Energy bounds for the spin-1 transverse-field Ising chain with bronze-mean bonds

An infinite chain has spins Sₙ of length 1 (ħ = 1). A bond of type A adds −SˣₙSˣₙ₊₁ to H, and one of type B adds −0.5 SˣₙSˣₙ₊₁. Each site adds −1.5 Sᶻₙ. The letters are those of the infinite word that A → AAAB, B → A generates. Bound the ground-state energy per site, e.

Bounds are rounded outwards (lower ones down, upper ones up). Gaps come from the printed bounds.

The word begins AAABAAABAAABAAAABAAABAAA. The letter counts transform by [[3, 1], [1, 0]], with leading eigenvalue (3 + √13)/2, so A and B have frequencies (1 + √13)/6 and (5 − √13)/6. Counting longer words in the substituted ones gives theirs likewise. Share each term equally among the windows of three spins that hold it. H is the sum of the windows' operators, so e is at least the mean of their lowest levels.

bonds | frequency | operator | lowest level
AA | (−2 + √13)/3 | −0.5 Sˣ₁Sˣ₂ − 0.5 Sˣ₂Sˣ₃ − 0.5 Sᶻ₁ − 0.5 Sᶻ₂ − 0.5 Sᶻ₃ | −1.6619
AB | (5 − √13)/6 | −0.5 Sˣ₁Sˣ₂ − 0.25 Sˣ₂Sˣ₃ − 0.5 Sᶻ₁ − 0.5 Sᶻ₂ − 0.5 Sᶻ₃ | −1.5903
BA | (5 − √13)/6 | −0.25 Sˣ₁Sˣ₂ − 0.5 Sˣ₂Sˣ₃ − 0.5 Sᶻ₁ − 0.5 Sᶻ₂ − 0.5 Sᶻ₃ | −1.5903

So e ≥ −1.6287.

On four spins equal shares give −1.6163. Shares may depend on the word, if they still add up along the chain. These optimized and rounded ones do better:

bonds | frequency | operator | lowest level
AAA | (−3 + √13)/2 | −0.26 Sˣ₁Sˣ₂ − 0.48 Sˣ₂Sˣ₃ − 0.26 Sˣ₃Sˣ₄ − 0.14 Sᶻ₁ − 0.6 Sᶻ₂ − 0.62 Sᶻ₃ − 0.14 Sᶻ₄ | −1.6257
AAB | (5 − √13)/6 | −0.26 Sˣ₁Sˣ₂ − 0.68 Sˣ₂Sˣ₃ − 0.22 Sˣ₃Sˣ₄ − 0.14 Sᶻ₁ − 0.72 Sᶻ₂ − 1.14 Sᶻ₃ − 0.08 Sᶻ₄ | −2.1934
ABA | (5 − √13)/6 | −0.06 Sˣ₁Sˣ₂ − 0.06 Sˣ₂Sˣ₃ − 0.06 Sˣ₃Sˣ₄ − 0.02 Sᶻ₁ − 0.14 Sᶻ₂ − 0.14 Sᶻ₃ − 0.02 Sᶻ₄ | −0.3388
BAA | (5 − √13)/6 | −0.22 Sˣ₁Sˣ₂ − 0.68 Sˣ₂Sˣ₃ − 0.26 Sˣ₃Sˣ₄ − 0.08 Sᶻ₁ − 1.14 Sᶻ₂ − 0.74 Sᶻ₃ − 0.14 Sᶻ₄ | −2.2114

So e ≥ −1.5947.

From above, cut the chain into blocks in symmetrized ground states, so that cut bonds average to zero. For example, open blocks have ground energies −3.087 for A, −3.021 for B, −6.294 for AAA, −6.214 for AAB and −6.203 for ABA. Optimized cuts give e ≤ −1.540 for blocks of up to 2 spins, −1.568 for 4, −1.575 for 6, −1.578 for 8 and −1.579 for 10. With up to six, the main blocks are AAA (65% of the spins) and AAAA (35%). After 6 substitutions A and B become blocks of 1549 and 469 spins that tile the chain with the frequencies of A and B. On them, matrix-product states of bond dimension 16 have energies of at most −2452.95 and −742.69, so the mean energy over the mean length gives e ≤ −1.5835.

In the optimized lower bounds below, each window may pass to the next any operator on their common spins, which can beat the shares printed above. A gap is the distance to −1.5835, as a fraction of |e| ≈ 1.5835.

spins | words | equal shares | gap | optimized | gap | time
3 | 3 | −1.6287 | 2.9% | −1.607 | 1.5% | 0.2 s
4 | 4 | −1.6163 | 2.1% | −1.5927 | 0.58% | 0.5 s

Hence −1.5927 ≤ e ≤ −1.5835. The lower bound comes from the optimized windows of four spins in this table, by a separate certificate that is not printed.